Heat-bath dynamics of sequences of 4 letters with forbidden neighbours

Each site of an infinite chain holds one of a, b, c, d. There may be no string ad, bb, ca, cc, cd or dd. All allowed configurations have equal weight. At rate 1 each site is redrawn given all the others. Bound the generator's gap Δ in equilibrium.

All bounds are rounded outwards (lower ones down, upper ones up). The percentage width comes from the printed bounds, as does the percentage after “at least”, which is rounded down.

Minus the generator is H = Σhᵢ, with projectors hᵢ = 1 − (conditional average over site i). In each context, with a dot for that site, the odds of a:b:c:d are
1:1:0:0 in a·a a·c d·a d·c
1:0:1:0 in a·b d·b
1:0:0:1 in b·a b·c
1:0:1:1 in b·b
Elsewhere its value is forced.
The moves connect all fillings of 4 or more sites, so only constants are invariant.

On 2 free sites (in parentheses) between fixed ones, the nonzero blocks of H are
a(aa,ab,ba,bd,cb)a (and 3 more with this spectrum): [[2,−1,−1,0,0], [−1,2,0,0,−1], [−1,0,2,−1,0], [0,0,−1,1,0], [0,−1,0,0,1]]/2, characteristic polynomial x(4x² − 6x + 1)(4x² − 10x + 5), eigenvalues 0, (3 − √5)/4, (5 − √5)/4, (3 + √5)/4, (5 + √5)/4
a(aa,ac,ba,bc,bd)b (and 3 more with this spectrum): [[6,−3,−3,0,0], [−3,6,0,−3,0], [−3,0,7,−2,−2], [0,−3,−2,7,−2], [0,0,−2,−2,4]]/6, characteristic polynomial x(x − 1)(x − 2)(6x² − 12x + 5), eigenvalues 0, (6 − √6)/6, 1, (6 + √6)/6, 2
a(ab,cb)d (and 3 more with this spectrum): [[1,−1], [−1,1]]/2, eigenvalues 0, 1
b(aa,ac,da,dc)b: [[2,−1,−1,0], [−1,2,0,−1], [−1,0,2,−1], [0,−1,−1,2]]/2, eigenvalues 0, 1 (×2), 2
b(ab,cb,db)d (and 1 more with this spectrum): [[2,−1,−1], [−1,2,−1], [−1,−1,2]]/3, eigenvalues 0, 1 (×2)

The transfer matrix on a, b, c, d is [[1,1,1,0], [1,0,1,1], [0,1,0,0], [1,1,1,0]]. From (x + 1)x(x² − 2x − 1) = 0 its top eigenvalue is 1 + √2, with left vector (1, 1, 1, 0.4142) and right (1, 1, 0.4142, 1). Unrounded, these give P(aa) = 0.146, P(ab) = 0.146, P(ac) = 0.0607, P(ba) = 0.146, P(bc) = 0.0607, P(bd) = 0.146, P(cb) = 0.146, P(da) = 0.0607, P(db) = 0.0607, P(dc) = 0.0251, which add up to 1 before rounding.

Upper bounds. A test function Σₓe^(ikx)uₓ gives Δ ≤ f/S, its Dirichlet form over its variance, per site. Below, [w] is 1 where the string w occurs and 0 elsewhere. For u = [b] at k = π, f sums probability × rate × |change|² over one direction of each move that contributes: a(b→a)a 0.0607 × 1/2 × 1; a(b→a)c 0.0251 × 1/2 × 1; d(b→a)a 0.0251 × 1/2 × 1; d(b→a)c 0.0104 × 1/2 × 1. S is the Fourier sum of the covariances at all distances, and both come from unrounded values. The best few distinct bounds from each length of string, with k the best multiple of π/2 or π/3 for each u:
u | mean | covariance at distance 0, 1, … | k | S | f | Δ ≤
[b] | 0.354 | 0.229, −0.125, 0.0570 | π | 0.677 | 0.0607 | 0.0897
[c] | 0.146 | 0.125, −0.0214, 0.00368 | π | 0.1768 | 0.08333 | 0.472
[a] − [b] | 0 | 0.707, −0.146, 0.0607 | π | 1.207 | 0.3689 | 0.306
[b] − [c] | 0.207 | 0.457, −0.250, 0.114 | π | 1.35 | 0.144 | 0.107
[bc] | 0.0607 | 0.0570, −0.00368, 0.00673 | π | 0.0910 | 0.0582 | 0.640
[bd] | 0.146 | 0.125, −0.0214, 0.00368 | π | 0.1768 | 0.08333 | 0.472
Optimizing u on 2, 3, 4, 5 sites (6, 14, 34, 82 parameters, 0.07 s) gives Δ ≤ 0.0643, 0.0528, 0.05198, 0.05189 at k = π.

Lower bounds. Let εₘ be the least nonzero level of m consecutive terms with the worst fixed boundary. Terms more than 1 apart commute, so their products are ≥ 0, and ‖h‖ ≤ 1. Squaring the block and adding its translates, as Knabe did, then gives Δ ≥ (mεₘ − 1)/(m − 1), which no length below makes positive. More flexibly, a semidefinite program makes Σᵢⱼhᵢhⱼ/(m − |i − j|) − γΣhᵢ/m + Y⊗1 − 1⊗Y ≥ 0 on the block, where Y acts on the excited states of m − 1 terms, within each class of strings that they connect. Over all translates Y cancels and only distant products are missing, so H² ≥ γH and Δ ≥ γ.
m | largest matrix | εₘ ≥ | that boundary | unknowns in Y | γ | seconds
2 | 5 | 0.1909 | a…a | 11 | fails (≈ −0.31) | 0.03
3 | 13 | 0.0973 | a…a | 96 | 0.00884 | 0.1
4 | 29 | 0.0815 | a…a | 661 | 0.0459 | 0.4
5 | 71 | 0.0703 | a…a | 4052 | 0.05102 | 14
6 | 169 | 0.0656 | a…a | – | not run | 0.2

What mattered at m = 4. Each version of that inequality is limited by a worst block state (uncertified), whose products at distance 0, 1, … add up to about the best γ, in units of its energy. With Y = 0 it has 15, 35, 35, 15% of its energy on successive terms (averaged over degenerate states), whereas Y forces equal shares.
version | % of its energy in the leading contexts | products by distance | γ
Y = 0 | a·a: 56, a·c: 10, d·a: 10, a·b: 7, the rest: 17 | 1.000, −1.289, 0.107, 0.003 | none
no products beyond distance 1 | a·a: 67, a·b: 7, b·a: 7, a·c: 5, the rest: 14 | 1.000, −1.149 | none
full | a·a: 64, a·c: 7, d·a: 7, a·b: 6, the rest: 16 | 1.0000, −1.0629, 0.1033, 0.0056 | 0.0459

So 0.05102 ≤ Δ ≤ 0.05189, a width of 1.7% of the upper bound. The level ε₆ exceeds Δ by at least 26%.